The 5pπ level of ArH¹⁸⁺ at R = 0.8 bohr

An electron in ℝ³ has H = −½Δ − 18/r_A − 1/r_B in atomic units, with A and B fixed 0.8 apart. In ξ = (r_A+r_B)/0.8 and η = (r_B−r_A)/0.8, 5pπ has axial angular momentum m = 1, 3 nodes in ξ and no node in η. We enclose the 5pπ eigenvalue E.

Bounds are rounded outwards (lower ones down, upper ones up). Gaps and percentages come from the printed numbers, unless stated otherwise.

At R = 0 the level is the 5p state of charge 19, at −361/50. At large R, 5pπ becomes A's n = 5 parabolic state with n₁ = 3, n₂ = 0, at −162/25.

With E = −(25/8)p², 2r_Ar_B(H−E) splits into
X = −∂(ξ²−1)∂ + 1/(ξ²−1) + p²(ξ²−1) − 15.2ξ on ξ > 1 and Y = −∂(1−η²)∂ + 1/(1−η²) + p²(1−η²) − 13.6η on |η| < 1.
Let α be X's fourth eigenvalue, and β Y's lowest. Both grow with p, and they cancel at the p of 5pπ. So any p and λ with α ≥ λ ≥ −β prove E ≥ −(25/8)p², and the reverse inequalities prove the reverse.

For a lower bound take p = 1.505 and λ = 2.9, and put ν = 15.2/2p = 1520/301 and x = 3.01(ξ−1). Expand in Laguerre functions, f = √x e^(−x/2) Σ cₖLₖ⁽¹⁾(x), whose squared norms go as the binomials C(k+1,1). X is the diagonal 6.02(k+1) − ν(ν−1) − 15.2, plus D†D with D = x d/dx + x/2 − 1219/301, minus 1.505/(x+6.02). D†D is a sum of squares that link neighbouring k. The last term is −1/4 plus more squares, since f²x/(x+6.02) is the minimum of (f−d)² + xd²/6.02 over a second series d with coefficients dₖ. Dropping the squares that reach k ≥ 6 can only lower X − 2.9. It leaves a diagonal tail ≥ 3.33 and this form, exact in the proof and rounded here:
−32.78c₀² − 53.52c₁² − 62.22c₂² − 58.88c₃² − 43.50c₄² − 16.09c₅² + (3.550c₀ + 2c₁)² + 2(2.550c₁ + 3c₂)² + 3(1.550c₂ + 4c₃)² + 4(0.5498c₃ + 5c₄)² + 5(−0.4502c₄ + 6c₅)² + 0.25(c₀ − d₀)² + 0.5(c₁ − d₁)² + 0.75(c₂ − d₂)² + (c₃ − d₃)² + 1.25(c₄ − d₄)² + 1.5(c₅ − d₅)² + 0.08306(d₀ − d₁)² + 0.2492(d₁ − d₂)² + 0.4983(d₂ − d₃)² + 0.8306(d₃ − d₄)² + 1.246(d₄ − d₅)².
Gaussian elimination, here and below on the exact form, gives the pivots 0.333 (d₀), −20.1 (c₀), 0.812 (d₁), −33.8 (c₁), 1.42 (d₂), −29.8 (c₂), 2.16 (d₃), 2.28 (c₃), 2.92 (d₄), 5.32 (c₄), 2.18 (d₅), 131 (c₅). Each negative one counts an eigenvalue under λ, and with 3 negative pivots, α ≥ 2.9.

On series Σ (2l+1)uₗPₗ⁽¹⁾(η) of associated Legendre functions, Y + 2.9 has the form Σ C(l+1,2)[(2l+1)(l²+l−10.7)uₗ² + 13.6(l+2)(uₗ−uₗ₊₁)² + 2.265025(l+2)(l+3)(uₗ−uₗ₊₂)²/(2l+3)]. Dropping the squares that reach l ≥ 5 leaves a tail ≥ 19.3 and this symmetric 4×4 band matrix:
l | diagonal | to l+1 | to l+2 | pivot
1 | 20.14 | −40.8 | −5.436 | 20.1
2 | 152.9 | −163.2 | −19.41 | 70.2
3 | 631.2 | −408 | – | 198
4 | 1264 | – | – | 207
With no negative pivot, β ≥ −2.9 and E ≥ −(25/8)(1.505)² ≥ −7.08.

For an upper bound keep every square, but set the coefficients with k ≥ 6 or l ≥ 5 to zero, which can only raise α and β. At p = 1.485, λ = 2.3 and ν = 1520/297, X − 2.3 gives
−32.88c₀² − 53.89c₁² − 63.01c₂² − 60.26c₃² − 45.62c₄² − 19.11c₅² + (3.618c₀ + 2c₁)² + 2(2.618c₁ + 3c₂)² + 3(1.618c₂ + 4c₃)² + 4(0.6178c₃ + 5c₄)² + 5(−0.3822c₄ + 6c₅)² + 6(−1.382c₅)² + 0.25(c₀ − d₀)² + 0.5(c₁ − d₁)² + 0.75(c₂ − d₂)² + (c₃ − d₃)² + 1.25(c₄ − d₄)² + 1.5(c₅ − d₅)² + 0.08418(d₀ − d₁)² + 0.2525(d₁ − d₂)² + 0.5051(d₂ − d₃)² + 0.8418(d₃ − d₄)² + 1.263(d₄ − d₅)² + 1.768d₅²,
with pivots 0.334 (d₀), −19.7 (c₀), 0.816 (d₁), −33.4 (c₁), 1.43 (d₂), −29.5 (c₂), 2.17 (d₃), 2.39 (c₃), 2.94 (d₄), −7.87 (c₄), 4.02 (d₅), 189 (c₅), so α < 2.3. Y + 2.3 gives Σ C(l+1,2)[(2l+1)(l²+l−11.3)uₗ² + 13.6(l+2)(uₗ−uₗ₊₁)² + 2.205225(l+2)(l+3)(uₗ−uₗ₊₂)²/(2l+3)], which is about −71 at (u₁, u₂, u₃, u₄) = (20, 9, 3, 1). So β < −2.3 and E < −6.89.

Keeping N Laguerre and L Legendre terms, and tuning p, gives these bounds on E. The spreads are the distances between the two bounds on α, and on β, at the true p.
N | L | α spread | β spread | lower | upper | gap/(−E) | time
0 | 0 | – | – | −15.4 | none | – | 5 ms
5 | 2 | 3 | 8 | −8.75 | −6.54 | 32% | 8 ms
6 | 4 | 0.0006 | 0.4 | −7.038 | −6.938 | 1.4% | 7 ms
6 | 6 | 0.0006 | 0.001 | −6.94655 | −6.94606 | 0.0071% | 7 ms
8 | 8 | 9×10⁻⁶ | 9×10⁻⁷ | −6.9461950 | −6.9461924 | 3.7×10⁻⁵% | 9 ms
10 | 8 | 3×10⁻⁷ | 9×10⁻⁷ | −6.94619413 | −6.94619381 | 4.6×10⁻⁶% | 8 ms
The first row, with no squares, solves 16p + 7.6/p − 57.76/p² = 27.05. With long cuts but one whole group of squares omitted, the bound is −10.9 without D†D (57% too low), −9.05 without 13.6(1−η) (30% too low), −7.28 without p²(1−η²) (4.8% too low) and −6.970 without the differences of the dₖ (0.34% too low).

Uncertified, the eigenfunctions of X and Y for 5pπ have ⟨ξ⟩ = 2.941, ⟨ξ²⟩ = 12.66, ⟨η⟩ = 0.646 and ⟨η²⟩ = 0.472. So ⟨1/r_A⟩ = (5/2)(2.941 + 0.646)/(12.66 − 0.472) = 0.736, ⟨1/r_B⟩ = (5/2)(2.941 − 0.646)/(12.66 − 0.472) = 0.471. Their unrounded values give ⟨−½Δ⟩ = 6.77 and, by the virial theorem, dE/dR = 0.22.

Stretching ArH¹⁸⁺ in 5pπ, cuts that reach a gap of 0.01% before rounding give:
R | p | N | L | E
0.4 | 0.75 | 9 | 5 | [−7.0591, −7.0589]
0.8 | 1.5 | 6 | 6 | [−6.9466, −6.9460]
1.2 | 2.2 | 6 | 7 | [−6.8731, −6.8727]
2 | 3.7 | 5 | 9 | [−6.7799, −6.7795]
3 | 5.5 | 5 | 10 | [−6.7116, −6.7112]
6 | 11 | 5 | 13 | [−6.6174, −6.6169]